Local energies of the XZ chain in a field

Each site n ∈ ℤ has a spin ½, with Pauli matrices Xₙ, Yₙ, Zₙ, and

H = Σₙ [−ZₙZₙ₊₁ − 0.75 XₙXₙ₊₁ − Xₙ].

Bound the ground-state energy per site, e, by Barta's inequality with Jastrow functions.

Bounds are rounded outwards (lower ones down, upper ones and ⟨H⟩ up), but a fraction's decimal after ≈ is rounded to the nearest. Gaps come from the printed bounds.

No off-diagonal element in the z basis is positive. The ground state is then nonnegative, so for any ψ > 0, e is an average of the local energy Hψ/ψ per site over configurations, and at least its minimum.

For ψ = 1 the local energy is −2.75 on the repeated pattern ↑, −0.75 on ↑↓, −17/12 on ↑↑↓ and −1.75 on ↑↑↑↓, and a search of all patterns finds nothing lower than −2.75.

For ψ = Πₙ u^((1/2) ZₙZₙ₊₁), lowering Zₙ and lowering Zₙ₊₁ multiplies ψ by u^(−Zₙ₋₁ − Zₙ₊₂); lowering Zₙ and raising Zₙ₊₁, by u^(−Zₙ₋₁ + Zₙ₊₂); lowering Zₙ, by u^(−Zₙ₋₁ − Zₙ₊₁) (with the values before the move).

pattern | local energy | at u = 9/7
↑ | −1 − 1.75u⁻² | −2.0586
↑↓ | 1 − 1.75u² | −1.8929
↑↑↓ | −5/6 − (7/12)u² | −1.7976
↑↑↑↓ | −1.25 − 0.25(u⁻² + u²) | −1.8145
↑↑↓↓ | −1 − 0.375(u⁻² + u²) | −1.8467

Each piece of the local energy depends on at most four consecutive spins, so a configuration is a path through overlapping words, and the lowest is a cycle. The table shows a few, including the lowest from a search of them all, the pattern ↑, so e ≥ −667/324 ≈ −2.0586.

A matrix-product state of bond dimension 16 gives e ≤ −1.89395. Each row below optimizes one factor for every product of z components of its type and of even degree. The factors printed above were simplified, so a row of the same type can do better. A gap is the distance to −1.89395 as a fraction of |e| ≈ 1.89395.

products | factors | e ≥ | gap | some lowest patterns | ⟨H⟩ in ψ | time
pairs, distance ≤ 1 | 1 | −2.016 | 6.4% | ↑, ↑↓ | −1.8921 | 0.01 s
pairs, distance ≤ 2 | 2 | −1.955 | 3.2% | ↑, ↑↓, ↑↑↓↓ | −1.89345 | 0.01 s
pairs, distance ≤ 3 | 3 | −1.948 | 2.9% | ↑, ↑↓, ↑↑↓↓ | −1.8926 | 0.01 s
pairs, distance ≤ 4 | 4 | −1.926 | 1.7% | ↑, ↑↓, ↑↑↓↓ | −1.89352 | 0.04 s
pairs, distance ≤ 5 | 5 | −1.924 | 1.6% | ↑, ↑↓, ↑↑↑↑↓↓ | −1.89345 | 0.09 s
pairs, distance ≤ 6 | 6 | −1.922 | 1.5% | ↑, ↑↑↓↓, ↑↑↓↓↓↓↓ | not computed | 0.3 s
degree ≤ 4, distance ≤ 5 | 15 | −1.8966 | 0.14% | ↑, ↑↓↓, ↑↑↑↓ | −1.89392 | 0.2 s
degree ≤ 4, distance ≤ 6 | 26 | −1.8960 | 0.11% | ↑, ↑↓↓, ↑↑↓↓ | not computed | 1 s

So local energies and that state give −1.8960 ≤ e ≤ −1.89395. The lower bound comes from the optimized factors of the row “degree ≤ 4, distance ≤ 6”, by a separate certificate that is not printed. For comparison, locally translation-invariant density matrices on six spins give e ≥ −1.8954 (0.2 s), a gap of 0.00145, which is 1.4 times narrower than the 0.00205 of local energies. Altogether, with those density matrices, −1.8954 ≤ e ≤ −1.89395.